A one-dimensional cluster ABCD with contact forces

The real line holds one particle A of mass 2, one particle B of mass 3, one particle C of mass 1 and one particle D of mass 1. H = Σpᵢ²/2mᵢ + Σgᵢⱼδ(xᵢ − xⱼ) over six pairs (ħ = 1), where g(AB) = 0, g(AC) = 0, g(AD) = −2, g(BC) = −1, g(BD) = 0 and g(CD) = −4. Is ABCD stable, and where is the bottom E of its spectrum?

Decimal bounds, including those on the margin of stability, are rounded outwards (lower ones down, upper ones up). Percentages come from the printed bounds.

A pair of reduced mass μ has the cusp exp(−κ|x|), with κ = −μg: κ(AB) = 0 × 6/5 = 0, κ(AC) = 0 × 2/3 = 0, κ(AD) = 2 × 2/3 = 4/3, κ(BC) = 1 × 3/4 = 3/4, κ(BD) = 0 × 3/4 = 0 and κ(CD) = 4 × 1/2 = 2. So AD is bound at −½ × 4/3 × 2 = −4/3, BC is bound at −½ × 3/4 × 1 = −3/8 and CD is bound at −½ × 2 × 4 = −4.

Hall–Post: the internal kinetic energy is the sum of the pairs' relative ones with weights (mᵢ + mⱼ)/7, and each weight divides that pair's energy. That gives E ≥ −(4/3)/(3/7) − (3/8)/(4/7) − 4/(2/7) = −5117/288 ≥ −17.7674.

Barta: E is at least the least Hψ/ψ of any positive ψ. The product ψ of the six cusps cancels every δ, and decays in each gap at the rate a = Σκ of the pairs spanning it. With vᵢ = −∂ᵢ ln ψ/mᵢ, the twelve orderings up to reflection have
ordering | a | v | Hψ/ψ = −Σ½mv² | probability
ABCD | 4/3, 25/12, 10/3 | −2/3, −1/4, −5/4, 10/3 | −55/8 | 27/500
ABDC | 4/3, 25/12, 11/4 | −2/3, −1/4, −2/3, 11/4 | −109/24 | 18/275
ACBD | 4/3, 49/12, 10/3 | −2/3, −11/4, 1/4, 10/3 | −79/8 | 27/980
ACDB | 4/3, 49/12, 3/4 | −2/3, −11/4, 10/3, 1/4 | −79/8 | 6/49
ADBC | 4/3, 2, 11/4 | −2/3, −2/3, −1/4, 11/4 | −109/24 | 3/44
ADCB | 4/3, 2, 3/4 | −2/3, −2/3, 5/4, 1/4 | −37/24 | 1/4
BACD | 3/4, 25/12, 10/3 | −1/4, −2/3, −5/4, 10/3 | −55/8 | 12/125
BADC | 3/4, 25/12, 11/4 | −1/4, −2/3, −2/3, 11/4 | −109/24 | 32/275
BCAD | 3/4, 2, 10/3 | −1/4, −5/4, −2/3, 10/3 | −55/8 | 1/10
BDAC | 3/4, 49/12, 11/4 | −1/4, −10/3, 2/3, 11/4 | −79/8 | 32/539
CABD | 11/4, 49/12, 10/3 | −11/4, −2/3, 1/4, 10/3 | −79/8 | 36/2695
CBAD | 11/4, 2, 10/3 | −11/4, 1/4, −2/3, 10/3 | −79/8 | 3/110
The least value, in ACBD, ACDB, BDAC, CABD and CBAD, proves E ≥ −79/8 = −9.8750. The probabilities go as 1/Πa, and averaging gives E ≤ −137/24 ≤ −5.7083.

The v need not be a gradient. Squaring ∂ᵢ + mᵢvᵢ proves E ≥ −max Σ½mv² whenever the separation speeds of two neighbours, before and after their exchange, add up to at least −2g: 0 for AB, 0 for AC, 4 for AD, 2 for BC, 0 for BD and 8 for CD. The optimum rounds to this, with v reversed and negated in mirror images.
ordering | v | Σ½mv²
ABCD | −0.67, −0.35, −0.91, 3.27 | 6.39315
ABDC | −0.86, −0.33, −0.56, 3.26 | 6.37355
ACBD | −0.63, −2.24, 0.32, 2.57 | 6.36175
ACDB | −0.8, −2.07, 2.61, 0.36 | 6.3829
ADBC | −1.16, −0.38, −0.15, 3.13 | 6.35
ADCB | −1.58, −1.25, 2.07, 0.79 | 6.35625
BACD | −0.28, −0.6, −1.17, 3.23 | 6.3785
BADC | −0.37, −0.9, −0.35, 3.25 | 6.35785
BCAD | −0.51, −0.97, −0.4, 3.27 | 6.36705
BDAC | −0.27, −2.7, 0.75, 2.02 | 6.35705
CABD | −2.2, −0.59, 0.23, 2.66 | 6.38525
CBAD | −2.22, 0.24, −0.58, 2.64 | 6.3718
In ACDB, for instance, AC has −1.27 + 1.27 = 0 with CADB, CD has 4.68 + 3.32 = 8 with ADCB and DB has −2.25 + 2.25 = 0 with ACBD. Hence E ≥ −6.39315.

For an upper bound, let the rate in a gap depend freely on the two groups that it separates: a = 1.9 for A–BCD, 1.3 for B–ACD, 2.9 for C–ABD, 3.2 for D–ABC, 2.4 for AB–CD, 4 for AC–BD and 2.9 for AD–BC.
ordering | probability, rounded to sum to 1 | v | Σ½mv² | contacts Σga
ABCD | 0.0751 | −0.95, −1/6, −0.8, 3.2 | 6.384 | −2.4 − 12.8 = −15.2
ABDC | 0.0829 | −0.95, −1/6, −0.5, 2.9 | 5.274 | −11.6
ACBD | 0.0450 | −0.95, −2.1, 4/15, 3.2 | 8.334 | −4
ACDB | 0.1109 | −0.95, −2.1, 2.7, 13/30 | 7.034 | −16
ADBC | 0.0686 | −0.95, −1, 0, 2.9 | 5.608 | −3.8 − 2.9 = −6.7
ADCB | 0.1530 | −0.95, −1, 1.6, 13/30 | 2.964 | −3.8 − 11.6 − 1.3 = −16.7
BACD | 0.1097 | −13/30, −0.55, −0.8, 3.2 | 6.024 | −12.8
BADC | 0.1211 | −13/30, −0.55, −0.5, 2.9 | 4.914 | −4.8 − 11.6 = −16.4
BCAD | 0.0908 | −13/30, −1.6, −0.15, 3.2 | 6.704 | −1.3 − 6.4 = −7.7
BDAC | 0.0727 | −13/30, −2.7, 0.55, 2.9 | 8.434 | −8
CABD | 0.0295 | −2.9, −0.55, 4/15, 3.2 | 9.734 | 0
CBAD | 0.0407 | −2.9, 0, −0.15, 3.2 | 9.348 | −2.9 − 6.4 = −9.3
The unrounded entries give E ≤ −6.0653, and sums of 3, 8 and 24 such functions give −6.0876, −6.1371 and −6.1662 (0.87 s).

Against E ≤ −6.1662, relative gaps are 188% for Hall–Post, 60% for Barta and 3.3% for the unrounded v, whose bound is −6.3689 (20 ms). Uncertified, the optimum's multipliers (and the trial state) give probability 0.098 (0.137) to ADCB, 0.114 (0.125) to BADC and 0.118 (0.108) to ACDB, the trial state's three likeliest orderings, while ⟨δ⟩ is 0.64 (0.77) for AB, 0.98 (1.08) for AC, 1.63 (1.52) for AD, 1.10 (1.01) for BC, 0.81 (0.86) for BD and 2.09 (2.07) for CD.

The same bound on the fragments gives thresholds of at least −5.7545 for B + ACD, at least −4.5609 for A + BCD, −4 for AB + CD, −41/24 for AD + BC, at least −1.3334 for C + ABD, at least −0.3751 for D + ABC and 0 for AC + BD. So ABCD is stable, by at least 0.4117, or about 6.7% of |E|.